Eleven strictly correlated electrons in a three-dimensional harmonic dot

In continuous three-dimensional space, eleven electrons have the angle-averaged density ρ of oscillator orbitals of unit length. By radial nodes and angular momentum, the occupations are 2 in (0, 0), 6 in (0, 1), 2 in (1, 0) and 1 in (0, 2). Pairs at distance d repel with w = exp(−d/2)/d. V is the least mean repulsion of any plan, a joint distribution of the 11 positions with density ρ.

Bounds on V are rounded outwards (lower ones down, upper ones up), and percentages come from the printed numbers unless stated otherwise.

A first bound uses only ∫r²ρ = 2·1.5 + 6·2.5 + 2·3.5 + 1·3.5 = 28.5. As Σ_{i<j} d² = 11Σ|r_i|² − |Σr_i|², the mean d² of the 55 pairs is at most (1/5)·28.5 = 5.7, and since w is falling and convex in d², V is at least 55 times w at that d²: V ≥ 6.9.

Upper bounds. The mean number N(r) within r is 1, 2, … at r = 0.700, 0.928, 1.11, 1.27, 1.41, 1.56, 1.70, 1.86, 2.05, 2.31. Cut ρ into 2200 thin shells of equal weight, deal them into 200 equally likely configurations, optimize each one's angles and rotate it at random. Placing electrons at N(r) = t, 1 + t, 2 + t, … for 0 < t < 1 gives V ≤ 10.2417, the zigzag t, 2 − t, 2 + t, 4 − t, 4 + t, … gives 10.1948, and annealing the deal gives 10.1860 (20 s).

Lower bounds. Suppose w ≥ g = u(r) + u(r′) + Σ_{l≤L} K_l(r, r′) P_l(cos θ) at all radii and mutual angles θ, where each kernel K_l is positive semidefinite. Summed over all pairs and self-pairs, its term is a sum of squared multipole moments, which average at least those of ρ (zero for l > 0). So V ≥ 10∫ρu + ½∬ρρK₀ − ½Σ∫ρK_l(r, r). A semidefinite program finds g in 20 radial splines, and interval arithmetic checks it everywhere, lowering it slightly where needed. Gaps to the best plan are relative to its repulsion:
L | unknowns | V ≥ | gap | time | g at r = r′ = 1.5
0 | 210 | 5.3704 | 47% | 4 s | 0.074
1 | 420 | 9.1056 | 11% | 9 s | 0.161 + 0.136 cos θ
2 | 630 | 9.9132 | 2.7% | 10 s | 0.196 + 0.192 cos θ + 0.070 P₂
3 | 840 | 10.1578 | 0.28% | 11 s | 0.219 + 0.232 cos θ + 0.117 P₂ + 0.037 P₃
4 | 1050 | 10.1592 | 0.26% | 16 s | 0.221 + 0.237 cos θ + 0.122 P₂ + 0.040 P₃ + 0.002 P₄

So 10.1592 ≤ V ≤ 10.1860. What follows is uncertified. In the best plan, multipole fluctuations account for 4% of the unrounded gap (l = 1), 7% (l = 2), 4% (l = 3) and 3% (l = 4). The rest is any other l, w − g on the plan's pairs, and discretization.

The bound's derivative approximates the Kantorovich potential v = δV/δρ; a trap −v would balance the repulsion. The last three columns are averages over the best plan, for an electron at r and for the count within r:
r | N(r) | ρ | v − v(2.8) | outward force | distance to nearest neighbour | count's variance
0.39 | 0.20 | 0.78 | 2.79 | 0.84 | 1.2 | 0.16
0.58 | 0.61 | 0.66 | 2.61 | 1.1 | 1.3 | 0.24
0.86 | 1.67 | 0.50 | 2.24 | 1.5 | 1.3 | 0.32
1.1 | 2.95 | 0.39 | 1.88 | 1.6 | 1.3 | 0.32
1.2 | 3.57 | 0.35 | 1.73 | 1.5 | 1.3 | 0.28
1.4 | 4.92 | 0.28 | 1.42 | 1.5 | 1.4 | 0.41
1.6 | 6.31 | 0.21 | 1.14 | 1.4 | 1.5 | 0.21
1.7 | 6.99 | 0.18 | 1.01 | 1.3 | 1.6 | 0.54
1.9 | 8.24 | 0.13 | 0.766 | 1.1 | 1.6 | 0.63
2.1 | 9.25 | 0.079 | 0.552 | 1.0 | 1.7 | 0.45
2.5 | 10.46 | 0.023 | 0.202 | 0.75 | 1.9 | 0.25
2.8 | 10.82 | 0.0073 | 0 | 0.60 | 2.3 | 0.14

How closely the rounded series for g follow w at r = r′ = 1.5:
θ | w | L = 1 | L = 2 | L = 4
15° | 2.100 | 0.292 | 0.444 | 0.593
30° | 0.874 | 0.279 | 0.406 | 0.516
45° | 0.491 | 0.257 | 0.349 | 0.411
60° | 0.315 | 0.229 | 0.283 | 0.306
75° | 0.220 | 0.196 | 0.218 | 0.220
90° | 0.163 | 0.161 | 0.161 | 0.161
105° | 0.128 | 0.126 | 0.118 | 0.125
120° | 0.105 | 0.093 | 0.091 | 0.104
150° | 0.081 | 0.043 | 0.073 | 0.079
180° | 0.074 | 0.025 | 0.074 | 0.068

Each program's dual is a relaxed pair distribution. In any plan 11 + 2⟨Σ_{i<j} P_l(cos θ)⟩ is a mean square, but these distributions need to keep it nonnegative only for l ≤ L:
l | L = 1 | L = 2 | L = 4 | plan
1 | 0.4 | 0.1 | 0.01 | 0.05
2 | −40 | 1.7 | 1.6 | 1.6
3 | 26 | −28 | 1.1 | 0.9
4 | 44 | 53 | 1.0 | 2.3
5 | −6 | 2.2 | 35 | 35
6 | −10 | 29 | 12 | 12

Some of the plan's configurations, as radii and angles from the outermost, with their repulsion before rounding:
2.9 at 0°, 1.8 at 89°, 1.8 at 89°, 1.7 at 88°, 1.6 at 134°, 1.6 at 133°, 1.6 at 133°, 1.1 at 53°, 1.1 at 53°, 1.1 at 52°, 0.31 at 179°: repulsion 10.3
2.5 at 0°, 2.1 at 79°, 2.0 at 141°, 1.7 at 92°, 1.7 at 91°, 1.5 at 130°, 1.4 at 130°, 1.2 at 57°, 0.92 at 54°, 0.92 at 54°, 0.45 at 150°: repulsion 10.2
2.3 at 0°, 2.2 at 77°, 2.2 at 142°, 1.8 at 112°, 1.6 at 76°, 1.5 at 118°, 1.3 at 62°, 1.2 at 135°, 1.0 at 63°, 0.79 at 48°, 0.54 at 140°: repulsion 10.2
2.4 at 0°, 2.2 at 144°, 2.1 at 138°, 1.9 at 72°, 1.6 at 74°, 1.5 at 73°, 1.3 at 87°, 1.2 at 80°, 0.96 at 134°, 0.77 at 133°, 0.61 at 7°: repulsion 10.2
2.5 at 0°, 2.2 at 148°, 2.0 at 135°, 1.9 at 73°, 1.6 at 75°, 1.5 at 71°, 1.3 at 90°, 1.2 at 77°, 0.96 at 133°, 0.72 at 131°, 0.67 at 11°: repulsion 10.1